Sturmian bounds for H₁₀⁹⁺ as a pentagonal antiprism

Nuclei 1–5 (charge 1) are at height z = 2, 3.4 from the z axis, at azimuths 0°, 72°, …, 288°; nuclei 6–10 (charge 1) are at height z = −2, 3.4 from the z axis, at azimuths 36°, 108°, …, 324°. They are held fixed. An electron in ℝ³, at distances r₁, …, r₁₀ from them, has H = −½Δ − 1/r₁ − … − 1/r₁₀ in atomic units. We enclose its ground energy E.

Bounds are rounded outwards (lower ones down, upper ones up). Gaps come from the printed bounds.

The point group D₅d makes all 10 sites equivalent. The table gives the distances Rᵢⱼ, the potential of the other charges Zⱼ, and ⟨H⟩ (rounded up) in each nucleus's own 1s orbital. Distances, overlaps and matrices are shown rounded, but used unrounded.
site | to 1–10 | Σ Zⱼ/Rᵢⱼ | 1s energy
1 | 3.997 (×2), 4.52 (×2), 6.47 (×2), 6.80 (×2), 7.89 | 1.67 | −2.17
Site 1 gives E ≤ −2.17, and merging all 10 units of charge gives E ≥ −50.

In the inner product of −½Δ + k²/2, k/rᵢ = Σₙ Pᵢₙ/n, where Pᵢₙ projects on the n² Sturmians of shell n about site i (hydrogen orbitals, all with exponent k). So H ≥ −k²/2 exactly when K = Σ ZᵢPᵢₙ/n is at most k (Birman–Schwinger). Past shell N, replacing 1/n by 1/(N+1) raises K and gives a lower bound on E, while replacing it by 0 gives an upper bound. As Σₙ Pᵢₙ = 1, either leaves a finite matrix.

For N = 1, K ≤ 5 + ½Σ ZᵢPᵢ₁, and that sum's nonzero eigenvalues are those of Mᵢⱼ = S(Rᵢⱼ)Zⱼ, with the overlap S(R) = (1+kR)e^(−kR). For a positive v, the top one lies between the least and greatest (Mv)ᵢ/vᵢ (Collatz–Wielandt). At k = 5.6, S(3.997) = 4.4×10⁻⁹ and the rest are under 0.0005. Each row sums to 1 + 2×4.4×10⁻⁹ + …, which unrounded is at most 1.001. So K ≤ 5 + 1.001/2 ≤ 5.6, and E ≥ −15.68.
For the upper bound, K ≥ Σ ZᵢPᵢ₁. At k = 1.15, S(3.997) = 0.056, S(4.52) = 0.034, S(6.47) = 0.0050, S(6.80) = 0.0035 and S(7.89) = 0.0012. Each row sums to 1 + 2×0.056 + 2×0.034 + 2×0.0050 + 2×0.0035 + 0.0012, which unrounded is at least 1.199. So K reaches 1.199 ≥ 1.15, and E ≤ −0.66125.

More shells, with k tuned, give these bounds in interval arithmetic. Only functions invariant under D₅d are needed, as the ground state is positive.
N | functions | tail 10/(N+1) | lower | upper | gap/(−E) | time
1 | 1 | 5 | −15.2 | −0.6 | 605% | 10 ms
2 | 4 | 10/3 | −8.01 | −0.90 | 294% | 10 ms
3 | 10 | 5/2 | −5.29 | −1.22 | 169% | 10 ms
4 | 20 | 2 | −3.93 | −1.56 | 98% | 10 ms
6 | 56 | 10/7 | −2.73 | −2.13 | 25% | 20 ms
8 | 120 | 10/9 | −2.47 | −2.35 | 5.0% | 40 ms
12 | 364 | 10/13 | −2.426 | −2.405 | 0.87% | 0.2 s
16 | 816 | 10/17 | −2.4206 | −2.4131 | 0.31% | 0.9 s
20 | 1540 | 10/21 | −2.4191 | −2.4152 | 0.16% | 4.2 s
From N = 12 to 20 the gap falls like N^−3.3. The upper bound passes site 1's −2.17 by N = 8. An uncertified Ritz calculation in 466 Gaussians gives −2.4175.

A cut only misprices the weight beyond it. Here, uncertified, are the N = 20 trial state's weights ⟨Pᵢₙ⟩ in percent, the Gaussians' ⟨1/rᵢ⟩ = −∂E/∂Zᵢ, and the same derivative of the N = 2 lower bound.
site | n=1 | 2 | 3 | 4 | 5 | 6 | 7 | 8 | n>8 | ⟨1/rᵢ⟩ | at N=2
1 | 2.8 | 4.3 | 7.6 | 13.4 | 18.8 | 18.9 | 14.1 | 9.5 | 10.6 | 0.264 | 1.60
So ⟨−½Δ⟩ ≈ −2.418 + 10×0.264 ≈ 0.22.

Multiplying every length by t, at N = 16, with the nuclear repulsion U ≥ 8.365/t:
t | E | gap/(−E) | E + U at least
0.25 | [−8.2387, −8.2370] | 0.021% | 25.2
0.5 | [−4.5292, −4.5268] | 0.053% | 12.2
0.75 | [−3.1436, −3.1396] | 0.13% | 8.00
1 | [−2.4206, −2.4131] | 0.31% | 5.94
1.25 | [−1.984, −1.968] | 0.81% | 4.70
1.5 | [−1.703, −1.669] | 2.0% | 3.87
2 | [−1.41, −1.29] | 9.3% | 2.77